Proving the ground-state spin of a linear bridge between formally t₂g³ and t₂g⁴ ions as the hopping varies

The cluster has eight orbitals and 11 electrons, with model parameters in eV:
- ions A and B: orbitals xz, yz and xy at ε = −11.4, with yz raised by 1; U = 5, J = 0.8
- ligand L: orbitals x and y at ε = −6; U = 3, J = 0.6
Each atom has Σ εᵢnᵢ + U Σ nᵢ↑nᵢ↓, plus Kanamori's (U − 5J/2)nᵢnⱼ − 2J Sᵢ·Sⱼ + J(c†ᵢ↑c†ᵢ↓cⱼ↓cⱼ↑ + h.c.) for each pair of its orbitals. The hopping −t Σσ (c†ᵢσ cⱼσ + h.c.) has t = 0.7 for A(xz)–L(x), A(yz)–L(y), B(xz)–L(x) and B(yz)–L(y).

Let H(λ) be this Hamiltonian with every hopping multiplied by λ. E(S) is the finite model's lowest energy with 11 electrons and total spin S. Which spin is lowest at each point of 0.8 ≤ λ ≤ 2?

Lower bounds are rounded down (after a tiny safety margin that can shift even round values), intervals where the spin is proved are rounded inwards, and those that contain a crossing outwards. Percentages come from the printed intervals.

Values on a grid prove nothing in between, but each E is a minimum of functions linear in λ, and so is concave. It therefore lies above the chord through any two lower bounds, between their points, and below the straight line ⟨H(λ)⟩ of any one trial state, whose slope is that state's hopping energy per unit λ. The lower bounds below come from verified Cholesky factorizations (the numbers of multiplets are 1008 for S = 1/2 and 56 for S = 5/2; 1.1 s in all), and the lines from the lowest state at each point, rounded upwards.

λ | E(1/2) ≥ | line above E(1/2) | E(5/2) ≥ | line above E(5/2) | other spins ≥
0.8 | −63.1445 | −61.9595 − 1.4811λ | −63.2149 | −62.1045 − 1.3878λ | −63.1715
1.15 | −63.7194 | −61.6534 − 1.7964λ | −63.7240 | −61.9829 − 1.5138λ | −63.6846
1.2 | −63.8103 | −61.6042 − 1.8383λ | −63.8001 | −61.9655 − 1.5286λ | −63.7630
2 | −65.5290 | −60.6549 − 2.437λ | −65.0982 | −61.7002 − 1.6989λ | −65.2845

The lines above E(1/2) from λ = 1.2 and 2 meet at λ ≈ 1.5856, at a height of −64.5190. The nearest rival chord, under the other spins, is at −64.4964 there and clears both ends too, so S = 1/2 on that whole interval. Between λ = 1.15 and 1.2, the chord under E(1/2) minus the line −61.9829 − 1.5138λ above E(5/2) goes from 0.00437 to −0.01084, which gives S = 5/2 from 1.15 up to 1.1643. Between λ = 1.2 and 2, the chord under the other spins minus the line −61.6042 − 1.8383λ above E(1/2) goes from 0.04716 to −0.0037, which gives S = 1/2 from 1.2 up to 1.941. The points were chosen one at a time, each near the middle of a long stretch that was still open. Using every interval's chords and the lines from its two ends, they decide this much:

point added | proved | share of the range left open
0.8 and 2 | S = 5/2 on (0.8, 0.91); S = 1/2 on (1.64, 2) | 61%
1.2 | S = 5/2 on (0.8, 1.12); S = 1/2 on (1.18, 2) | 5.0%
1.15 | S = 5/2 on (0.8, 1.1643); S = 1/2 on (1.1673, 2) | 0.25%

The sextet and the doublet cross somewhere in 1.1643 ≤ λ ≤ 1.1673. At λ = 1.15 their lines' slopes are −1.5138 and −1.7964, so raising λ favours the doublet.